Completing the square for Be₃H₂¹³⁺ as a piece of the face-centred cubic lattice

Nuclei 1–5, of charges 1, 4, 4, 4, 1, are fixed at (0,0,1), (0,1,0), (0,2,1), (1,2,0) and (2,2,1), in units of 0.5/√2. An electron in ℝ³, at distances r₁, …, r₅ from them, has H = −½Δ − 1/r₁ − 4/r₂ − 4/r₃ − 4/r₄ − 1/r₅ in atomic units. We bound its ground energy E from below by an inequality that holds point by point.

Bounds are rounded outwards (lower ones down, upper ones up), and the proved floor on W also leaves a small margin. Gaps, and the percentages of them closed, come from the printed numbers.

For any real vector field F, ‖∇ψ + Fψ‖² ≥ 0 shows that E is at least the infimum of W = V + ½div F − ½|F|², V being H's potential. With unit vectors uᵢ pointing away from the nuclei, div uᵢ = 2/rᵢ. So F = u₁ + 4u₂ + 4u₃ + 4u₄ + u₅ cancels V exactly, but reaches |F| = 14 far away and proves only E ≥ −98.

The point group Cs makes the sites within {1,5} and {2,4} equivalent. The distances are
site | to 1 | to 2 | to 3 | to 4 | to 5
1 | 0 | 0.5 | 0.707 | 0.866 | 1
2 | 0.5 | 0 | 0.5 | 0.5 | 0.866
3 | 0.707 | 0.5 | 0 | 0.5 | 0.707

Keep those cusps but let F = Σ fᵢuᵢ weaken with tᵢ = rᵢ/(rᵢ + 0.5). Then V + ½div F = Σ [(fᵢ − Zᵢ)/rᵢ + ½uᵢ·∇fᵢ], Zᵢ being the charges. Tuning the coefficients, and then searching among round ones nearby, gives
f₁ = 1 + 2.5t₁ − 3.5t₁² − t₁t₂ − 0.5t₁t₃ + 2t₁t₄ − 4t₁t₅,
f₂ = 4 − 7t₂ − 6.5t₂² + 3t₂t₁ + 6t₂t₃ + 4t₂t₄,
f₃ = 4 − 11t₃ − 7t₃² + 4t₃(t₁+t₅) + 6.5t₃(t₂+t₄),
and the others by symmetry. Far away every t is 1, so Σ fᵢ = 2×(−3.5) + 2×3.5 + 7 = 7 and W = −24.5. At some nearer points, in floating point, with W from the two rounded columns before it:
point | all tᵢ | all fᵢ | V + ½div F | ½F² | W
centroid | 0.53 0.40 0.40 0.40 0.53 | 0.34 2.40 2.25 2.40 0.34 | −26.886 | 5.021 | −31.907
midway 1–2 | 0.33 0.33 0.53 0.57 0.64 | 0.77 3.09 1.40 1.57 0.20 | −17.908 | 11.187 | −29.095
midway 2–3 | 0.53 0.33 0.33 0.46 0.60 | 0.30 2.76 2.79 1.73 −0.01 | −28.569 | 1.267 | −29.836
midway 2–4 | 0.57 0.33 0.46 0.33 0.57 | 0.05 2.89 1.51 2.89 0.05 | −28.070 | 1.179 | −29.249
midway 1–3 | 0.41 0.41 0.41 0.55 0.61 | 0.62 2.44 2.54 1.47 0.25 | −20.438 | 10.130 | −30.568
At a nucleus W stays finite, but can depend on the direction of approach: −25.78 ± 4.70 at 1, −30.24 ± 1.43 at 2 and −29.21 ± 1.47 at 3. The lowest value that a search finds is −31.99, at the distances 0.54, 0.35, 0.36, 0.35, 0.54 from the nuclei. Points prove nothing between them, so interval arithmetic covers space, up to symmetry, with about 80000 boxes, and proves W ≥ −32.1 in all of them and beyond. Hence E ≥ −32.1.

W is concave in the coefficients, so tuning them is a convex problem. The proved floors below come from unrounded coefficients, tuned with a penalty on their size and a margin far away to spare boxes; the last column is the optimum without those, on sample points and uncertified. If ten million boxes give no proof, the penalty is raised, and the table counts only the last try. Gaps are measured from the top of −30.604 ≤ E ≤ −30.545, which 11 Sturmian shells give in 0.9 s.
terms in fᵢ | coefficients | E ≥ | gap/(−E) | boxes | time | optimum
tᵢ | 3 | −52.4 | 72% | 2000 | 0.2 s | −52.2
up to tᵢ² | 6 | −43.3 | 42% | 10000 | 0.2 s | −42.7
up to tᵢ⁴ | 12 | −36 | 18% | 60000 | 0.4 s | −35.8
up to tᵢ², tᵢtⱼ | 16 | −31.9 | 4.4% | 100000 | 1.1 s | −31.7
up to tᵢ³, tᵢtⱼ | 19 | −31.54 | 3.3% | 500000 | 2.5 s | −31.52
up to tᵢ⁴, tᵢtⱼ, tᵢ²tⱼ, tᵢtⱼ² | 42 | −31.05 | 1.7% | 2000000 | 8.8 s | −31.02

From the optimum −42.7, two more powers of tᵢ close 57% of the gap, and the products tᵢtⱼ instead close 90%. Leaving out one product and its symmetric partners lowers the optimum −31.7 to −34.5 for t₂t₃ (0.5 apart), but widens the fourth row's optimal gap by under a fifth for t₁t₂ (0.5 apart), t₁t₃ (0.707 apart), t₁t₄ (0.866 apart), t₁t₅ (1 apart) or t₂t₄ (0.5 apart).